The head of the 1 ← 0 band of ⁹Be²⁸Si

For the ³Σ⁻ state of ⁹Be²⁸Si, with electron spin ignored, let ρ = r/(2.15 Å) > 0 be the scaled bond length and z = 1 − 1/ρ. At rotational quantum number J, in cm⁻¹,

H_J = 0.535(−d²/dρ² + J(J + 1)/ρ²) + V, V = 144800z² − 157000z³ − 382000z⁴ − 264000z⁵ + 3700000z⁶.

The constant B = 0.535 belongs to the reduced mass 6.8164 u. V was fitted to CCSD(T)/def2-TZVPP energies from 1.81 to 2.72 Å (rms error 6 cm⁻¹ about its unrounded minimum) and made to keep a single well outside that range; the rounded numbers define H_J.

Its eigenvalues are E(v, J), v = 0, 1, …. The R branch has lines R(J) = E(1, J + 1) − E(0, J). Find a J at which they stop rising and turn back, and prove it. All claims are about this model, not about experiment.

Bounds, including derived ones, are rounded outwards (lower ones down, upper ones up). Widths come from the rounded bounds, not all of which are printed.

An uncertified grid solution has rotational constants B₀ = 0.531734 and B₁ = 0.525016. With m = J + 1 the lines are then near 543.35 + 1.05675m − 0.006718m², highest at J ≈ 77.7. The centrifugal term −4Dm³, with D = 0.535²/144800 = 1.98×10⁻⁶, moves this to 69.0, and the grid's own lines peak at J = 64. A proof needs opposite signs for

R(64) − R(63) = E(1, 65) − E(1, 64) − E(0, 64) + E(0, 63),
R(65) − R(64) = E(1, 66) − E(1, 65) − E(0, 65) + E(0, 64).

Upper bounds alone decide neither. Sharp lower bounds up to v = 1 need a rough one on v = 2. Sturm's theorem gives V ≥ 81500(z + 0.008)² − 13 on z < 1. This Kratzer potential has the exact levels 81500·1.008²·(1 − g/n²) − 13, with g = 81500/0.535 = 152336.449 and n = v + ½ + √(g + (J + ½)²). Hence E(2, 63) ≥ 3132.8 (n = 397.934822), E(2, 64) ≥ 3197.6 (n = 398.096636), E(2, 65) ≥ 3263.2 (n = 398.260911) and E(2, 66) ≥ 3329.8 (n = 398.427643).

At J = 65, the 2 functions ρ^(499 + k) exp(−487ρ), k = 0, 1, have Ritz values θ = 2520.58, 3034.35, rounded up. The residuals (H − θᵢ)φᵢ of the Ritz vectors have the Gram matrix

G ≈ [191.8, −59.78; −59.78, 724.0].

The distances to 3263.2 are d = 742.6, 228.9. Lehmann's lower bounds are the eigenvalues of the matrix form of Temple's formula,

θᵢδᵢⱼ − Gᵢⱼ/√(dᵢdⱼ) ≈ [2520.32, 0.15; 0.15, 3031.18],

namely E(0, 65) ≥ 2520.32 and E(1, 65) ≥ 3031.17.

The table's first two rows take their upper bounds from ρ^499 to ρ^500, times exp(−487ρ), and each later row adds one power at either end. Widths of enclosures are relative to 2B = 1.07, the spacing of lines near the band's origin. Bounds that are not printed are kept to 7 decimals. Lehmann's times leave out optimizing the Kratzer potential and the exponents.

lower bounds | width of E(0, 65) | width of E(1, 65) | R(64) − R(63) | R(65) − R(64) | time
Kratzer | 5810% | 16100% | [−234, 235] | [−234, 235] | 200 ms
Lehmann, 2 functions | 24% | 297% | [−3.6, 3.7] | [−3.5, 3.5] | 20 ms
Lehmann, 4 functions | 0.087% | 283% | [−3.1, 3.1] | [−3.1, 3.1] | 20 ms
Lehmann, 6 functions | 0.024% | 0.58% | [0.012, 0.026] | [−0.008, 0.006] | 30 ms
Lehmann, 8 functions | 5.6×10⁻⁵% | 0.11% | [0.0181, 0.0205] | [−0.0022, 0.0005] | 30 ms
Lehmann, 10 functions | 1.9×10⁻⁵% | 0.0011% | [0.019313, 0.019335] | [−0.000826, −0.000800] | 40 ms
Lehmann, 12 functions | 9.3×10⁻⁶% | 6.5×10⁻⁵% | [0.0193240, 0.0193255] | [−0.0008129, −0.0008112] | 50 ms

Both signs are first decided with 10 functions. The last row gives

J | E(0, J) | E(1, J + 1) | R(J)
63 | [2387.5923557, 2387.5923558] | [2967.8792706, 2967.8792712] | [580.2869148, 580.2869155]
64 | [2453.5425675, 2453.5425676] | [3033.8488071, 3033.8488078] | [580.3062395, 580.3062403]
65 | [2520.4552361, 2520.4552362] | [3100.7606636, 3100.7606644] | [580.3054274, 580.3054283]

So the R branch of ⁹Be²⁸Si turns back at J = 64, about 37.0 cm⁻¹ above the band's origin. The rigid estimate 77.7 is 14 lines too late, and the corrected one, 69.0, is 5 lines too late.

Gaps and ratios use the printed bounds unless stated. Intermediate decimals and uncertified values are each rounded from full precision, but the formula for the lines and both estimates of J use the printed constants.